Order of two Bloch levels at M in a simple cubic lattice with space group P4̄3m

A particle in the infinite continuum has H = −∇² + V, with

V = 3 C₁ + 0.8 C₂
C₁ = sin x sin y sin z
C₂ = cos 2x cos y + cos 2x cos z + cyclic

Lengths are in units of a/2π and energies of (2πħ/a)²/2m, for a cube of side a. Reciprocal vectors G = (h, j, l) have integer entries, and |G|² = h² + j² + l².

At Bloch vector k = (1/2, 1/2, 0), sector A is even under (x, y, z) → (y, x, z), and odd under (−y, −x, z). Sector B is even under (−x, y, −z) and (−y, −x, z). Bound their lowest levels, E_A and E_B, and Δ = E_B − E_A. “+ cyclic” adds the two images, under x → y → z → x, of all the terms before it in its sum.

Bounds are rounded outwards (lower ones down, upper ones up), and each term in a sum's upper bound is rounded up. Percentages and bounds on Δ come from the printed numbers.

Term by term V ≥ −(3×1 + 0.8×6) = −7.8, and subdividing the cell proves V ≥ v = −4.81.

Sector A has symmetrized waves of kinetic energy 0.5, 1.5, 1.5, …, of which ten are needed.

function | kinetic energy t | mean square
f₁ = sin(x/2 + y/2) | 0.5 | 1/2
f₂ = sin(x/2 + y/2) sin z | 1.5 | 1/4
f₃ = sin(3x/2 + y/2) + sin(x/2 + 3y/2) | 2.5 | 1
f₄ = sin(3x/2 − y/2) sin z − sin(x/2 − 3y/2) sin z | 3.5 | 1/2
f₅ = sin(3x/2 − y/2) cos z − sin(x/2 − 3y/2) cos z | 3.5 | 1/2
f₆ = sin(3x/2 + 3y/2) sin z | 5.5 | 1/4
f₇ = sin(5x/2 − y/2) − sin(x/2 − 5y/2) | 6.5 | 1
f₈ = sin(3x/2 + y/2) cos 2z + sin(x/2 + 3y/2) cos 2z | 6.5 | 1/2
f₉ = sin(5x/2 + y/2) cos z + sin(x/2 + 5y/2) cos z | 7.5 | 1/2
f₁₀ = sin(5x/2 + 3y/2) + sin(3x/2 + 5y/2) | 8.5 | 1

C₁f₁ = (1/4) f₂ + (1/4) f₄ − (1/4) f₆
C₂f₁ = −(1/4) f₃ − (1/2) f₅ + (1/4) f₇ + (1/2) f₈ + (1/2) f₉ + (1/4) f₁₀
Vf₁ = 0.75 f₂ − 0.2 f₃ + 0.75 f₄ − 0.4 f₅ − 0.75 f₆ + 0.2 f₇ + 0.4 f₈ + 0.4 f₉ + 0.2 f₁₀

So f₁ has energy θ = 0.5, and squared couplings (after normalization) w₂ = 0.75²/2 = 0.28125, w₃ = 0.2²×2 = 0.08, w₄ = 0.75² = 0.5625, w₅ = 0.4² = 0.16, w₆ = 0.75²/2 = 0.28125, w₇ = 0.2²×2 = 0.08, w₈ = 0.4² = 0.16, w₉ = 0.4² = 0.16 and w₁₀ = 0.2²×2 = 0.08. W = V − v is nonnegative with mean 4.81 in f₁, so Cauchy–Schwarz gives W ≥ |Wf₁⟩⟨Wf₁|/⟨f₁, Wf₁⟩ (Aronszajn). This rank-one term lifts the lowest level of −∇² + v from −4.31 to at least E, for any E between that and the next level, −3.31, at which Σ w/(t + v − E) ≤ 4.81²/(E + 4.31) − 4.81. At E = −3.33 the left side is 0.28125/0.02 + 0.08/1.02 + 0.7225/2.02 + 0.28125/4.02 + 0.24/5.02 + 0.16/6.02 + 0.08/7.02 ≤ 14.063 + 0.079 + 0.358 + 0.070 + 0.048 + 0.027 + 0.012 = 14.657 and the right is at least 18.798, so E_A ≥ −3.33. V averages 0 in f₂, so f₁ + u f₂ has energy (0.5 + 0.75 u + 0.75 u²)/(1 + 0.5 u²), and u = −0.61 gives E_A ≤ 0.28.

Sector B starts at t = 0.5, 1.5, 1.5, …, of which twelve are needed.

function | t | mean square
g₁ = cos(x/2) cos(y/2) | 0.5 | 1/4
g₂ = sin(x/2) sin(y/2) sin z | 1.5 | 1/8
g₃ = cos(3x/2) cos(y/2) + cos(x/2) cos(3y/2) | 2.5 | 1/2
g₄ = cos(3x/2) cos(y/2) cos z + cos(x/2) cos(3y/2) cos z | 3.5 | 1/4
g₅ = sin(3x/2) sin(y/2) sin z + sin(x/2) sin(3y/2) sin z | 3.5 | 1/4
g₆ = cos(3x/2) cos(3y/2) | 4.5 | 1/4
g₇ = cos(x/2) cos(y/2) cos 2z | 4.5 | 1/8
g₈ = sin(3x/2) sin(3y/2) sin z | 5.5 | 1/8
g₉ = cos(5x/2) cos(y/2) + cos(x/2) cos(5y/2) | 6.5 | 1/2
g₁₀ = cos(3x/2) cos(y/2) cos 2z + cos(x/2) cos(3y/2) cos 2z | 6.5 | 1/4
g₁₁ = cos(5x/2) cos(y/2) cos z + cos(x/2) cos(5y/2) cos z | 7.5 | 1/4
g₁₂ = cos(5x/2) cos(3y/2) + cos(3x/2) cos(5y/2) | 8.5 | 1/2

C₁g₁ = (1/4) g₂ + (1/4) g₅ + (1/4) g₈
C₂g₁ = (1/4) g₃ + (1/2) g₄ + (1/2) g₆ + g₇ + (1/4) g₉ + (1/2) g₁₀ + (1/2) g₁₁ + (1/4) g₁₂
Vg₁ = 0.75 g₂ + 0.2 g₃ + 0.4 g₄ + 0.75 g₅ + 0.4 g₆ + 0.8 g₇ + 0.75 g₈ + 0.2 g₉ + 0.4 g₁₀ + 0.4 g₁₁ + 0.2 g₁₂

Here θ = 0.5, and w₂ = 0.75²/2 = 0.28125, w₃ = 0.2²×2 = 0.08, w₄ = 0.4² = 0.16, w₅ = 0.75² = 0.5625, w₆ = 0.4² = 0.16, w₇ = 0.8²/2 = 0.32, w₈ = 0.75²/2 = 0.28125, w₉ = 0.2²×2 = 0.08, w₁₀ = 0.4² = 0.16, w₁₁ = 0.4² = 0.16 and w₁₂ = 0.2²×2 = 0.08. Now W has mean 4.81, and E = −3.33 lies between −4.31 and −3.31. The sum is 0.28125/0.02 + 0.08/1.02 + 0.7225/2.02 + 0.48/3.02 + 0.28125/4.02 + 0.24/5.02 + 0.16/6.02 + 0.08/7.02 ≤ 14.063 + 0.079 + 0.358 + 0.159 + 0.070 + 0.048 + 0.027 + 0.012 = 14.816, against 4.81²/0.98 − 4.81 ≥ 18.798, so E_B ≥ −3.33. V averages 0.4 in g₂, so g₁ + u g₂ has energy (0.5 + 0.75 u + 0.95 u²)/(1 + 0.5 u²), and u = −0.48 gives E_B ≤ 0.33.

So far −3.61 ≤ Δ ≤ 3.66, which leaves the order open. Now let P project on a sector's n functions of least kinetic energy, listed above or not. Ritz's upper bound ignores the rest. Schur's lower bound keeps the couplings to them, but lowers V to −4.81 among them. Aronszajn's lowers W = V + 4.81 ≥ 0 to WP(PWP)⁻¹PW, and also bounds the second level, which Temple's inequality needs.

sector | n | Ritz (upper) | Schur | Aronszajn | Temple | (upper − best lower)/splitting | time
A | 1 | 0.50 | −3.40 | −3.33 | no bound | 6745% | 5 ms
A | 3 | 0.28 | −2.53 | −2.36 | no bound | 4649% | 5 ms
A | 9 | −0.03 | −0.86 | −0.71 | no bound | 1198% | 6 ms
A | 20 | −0.16 | −0.29 | −0.28 | −0.65 | 211% | 8 ms
A | 49 | −0.2165 | −0.2205 | −0.2204 | −0.2556 | 6.9% | 15 ms
A | 117 | −0.21925 | −0.21936 | −0.21936 | −0.22116 | 0.19% | 43 ms
A | 264 | −0.21933899 | −0.21933934 | −0.21933934 | −0.21935040 | 0.00062% | 0.2 s
B | 1 | 0.50 | −3.40 | −3.33 | no bound | 6745% | 5 ms
B | 3 | 0.33 | −2.58 | −2.38 | no bound | 4773% | 5 ms
B | 9 | −0.11 | −0.64 | −0.57 | −1.48 | 810% | 5 ms
B | 23 | −0.257 | −0.288 | −0.286 | −0.392 | 51% | 7 ms
B | 55 | −0.27585 | −0.27619 | −0.27619 | −0.27941 | 0.60% | 13 ms
B | 124 | −0.2761178 | −0.2761198 | −0.2761197 | −0.2761553 | 0.0033% | 37 ms
B | 276 | −0.27611948 | −0.27611949 | −0.27611949 | −0.27611951 | 1.8×10⁻⁵% | 0.2 s

Hence −0.05678050 ≤ Δ ≤ −0.05678014, and B is lower. The table's percentages take the splitting as 0.05678032. Among all the levels at this k (uncertified), E_A is shared by bands 3 and 4.

First-order perturbation theory gives Δ = 0, missing the splitting. Second order gives 0.5 − 0.28125/1 − 0.08/2 − 0.7225/3 − 0.28125/5 − 0.24/6 − 0.16/7 − 0.08/8 ≈ −0.1912 for A, which is provably too high, by about 50% of |Δ|. For B it gives 0.5 − 0.28125/1 − 0.08/2 − 0.7225/3 − 0.48/4 − 0.28125/5 − 0.24/6 − 0.16/7 − 0.08/8 ≈ −0.3112, which is provably too low, by about 62% of |Δ|.

Against E_B ≈ −0.276, at n = 9 the Ritz value, −0.112, is 0.164 too high and the Schur bound, −0.636, is 0.360 too low. The omitted part of the state has mean kinetic energy 6.3 and mean potential −1.1 (uncertified), where the bound assumes −4.81. Giving every omitted function the least of their kinetic energies, 5.5, makes the Schur bound −0.782, which multiplies its error by 1.4. Using the floor −7.8 instead makes the Schur bound −2.558, which multiplies its error by 6.3.